Barta bounds for the 7iφ level of NLi⁹⁺ at R = 5

An electron in ℝ³ has H = −½Δ − 7/r_A − 3/r_B in atomic units, with A and B fixed 5 apart. With ξ = (r_A+r_B)/5 and η = (r_B−r_A)/5, 7iφ is ρ³e^(3iφ)f(ξ)g(η), in cylindrical ρ and φ, where f has no node and g has 3 nodes. We enclose its energy E without any integral.

Bounds are rounded outwards (lower ones down, upper ones up). Gaps come from the printed bounds.

For E = −(2/25)p², 2r_Ar_B(H−E) acts on fg as the sum of
X = −(ξ²−1)∂² − 8ξ∂ + p²(ξ²−1) − 50ξ and Y = −(1−η²)∂² + 8η∂ + p²(1−η²) − 20η.
X's lowest eigenvalue α and Y's fourth β grow with p and cancel at 7iφ, so α + β ≥ 0 at some p proves E ≥ −(2/25)p². Barta's inequality, applied between the nodes, keeps them within the ranges of Xf/f and Yg/g for trial functions with the right numbers of nodes. These ratios have poles unless Xf and Yg vanish at the nodes.

From below, take p = 4.1, t = (ξ−1)/(ξ+1) in [0,1), and f = (ξ+1)^(2.1) e^(−4.1ξ). Then Xf/f has the term (8.2×6.1 − 50)ξ ≥ 0.02, and the rest is −25.62 − 10.71t, which runs from −25.620 at t = 0 to −36.330 at 1. Adding the ξ term's 0.02, α ≥ −36.31.
Put g = (η+0.34)(η−0.25)(η−0.69)exp(∫v dη) with v ≈ 1.427 + 0.874η − 0.011η², which makes Yg vanish at −0.34, 0.25 and 0.69. Then Yg/g = 16.81 − 20η − 16.81η² − (1−η²)(2.910 + 2.472η + 0.733η² − 0.019η³ + 0.0001η⁴) + 8η(1.427 + 0.874η − 0.011η²) − (−27.616 − 9.661η − 5.233η² + 0.067η³), the last bracket coming from differentiating the factor (η+0.34)(η−0.25)(η−0.69). That is
41.517 − 1.399η − 2.406η² + 2.336η³ + 0.733η⁴ − 0.019η⁵ + 0.0001η⁶,
whose turning and end values are 38.926 at η = −1, 41.685 at −0.22, 40.326 at 0.74 and 40.762 at 1. So β ≥ 38.92, α + β ≥ 2.61, and E ≥ −(2/25)(4.1)² ≥ −1.35. Here and below, coefficients are shown rounded, but each step and value uses the exact ones.

From above, take p = 3.2, and f = (ξ+1)^(3.81) e^(−3.2ξ). Then Xf/f has the term (6.4×7.81 − 50)ξ ≤ −0.016, and the rest is −39.624 − 25.946t, which runs from −39.624 at t = 0 to −65.570 at 1. Adding the ξ term's −0.016, α ≤ −39.64.
Put g = (η+0.33)(η−0.24)(η−0.68)exp(∫v dη) with v ≈ 1.413 + 0.490η + 0.109η², which makes Yg vanish at −0.33, 0.24 and 0.68. Then Yg/g = 10.24 − 20η − 10.24η² − (1−η²)(2.487 + 1.603η + 0.547η² + 0.107η³ + 0.012η⁴) + 8η(1.413 + 0.490η + 0.109η²) − (−29.278 − 8.542η − 3.070η² − 0.652η³)
= 37.031 − 1.756η − 1.309η² + 3.018η³ + 0.536η⁴ + 0.107η⁵ + 0.012η⁶,
whose turning and end values are 34.901 at η = −1, 37.365 at −0.33, 36.226 at 0.56 and 37.637 at 1. So β ≤ 37.64, α + β ≤ −2, and E ≤ −(2/25)(3.2)² ≤ −0.819.

At p = 4.1, β's floor 38.92 becomes 37.38 with the node −0.34 at −0.39, 18.69 with the node −0.34 at −0.29, 12.18 with the node 0.25 at 0.2, 27.31 with the node 0.25 at 0.3, 6.59 with the node 0.69 at 0.64 and 13.83 with the node 0.69 at 0.74. Without (ξ+1)^(2.1), Xf/f would fall like −17.2ξ and give no bound.

Tuning p, the nodes and the polynomials in the two exponents, of the listed degrees in t and η, gives these bounds on E. It starts from a fit to the finite-difference results below. The slack is how far the floors lie under α and β at the true p.
degrees | lower | upper | gap/(−E) | slack under α, β | time
0, 3 | −1.25 | −0.88 | 36% | 12, 0.009 | 0.1 s
0, 4 | −1.25 | −0.88 | 36% | 12, 0.008 | 0.1 s
1, 5 | −1.040 | −0.998 | 4.0% | 0.09, 0.0006 | 0.1 s
1, 6 | −1.040 | −0.998 | 4.0% | 0.09, 0.0002 | 0.2 s
2, 7 | −1.0382 | −1.0371 | 0.11% | 0.03, 5×10⁻⁵ | 0.1 s
3, 9 | −1.03760 | −1.03743 | 0.016% | 0.0007, <10⁻⁶ | 0.2 s
4, 11 | −1.0375817 | −1.0375738 | 0.00076% | 0.0002, <10⁻⁶ | 0.3 s

Finite differences, uncertified, give E ≈ −1.03758 and α = −β ≈ −38.45, with g vanishing at η ≈ −0.335, 0.248 and 0.685.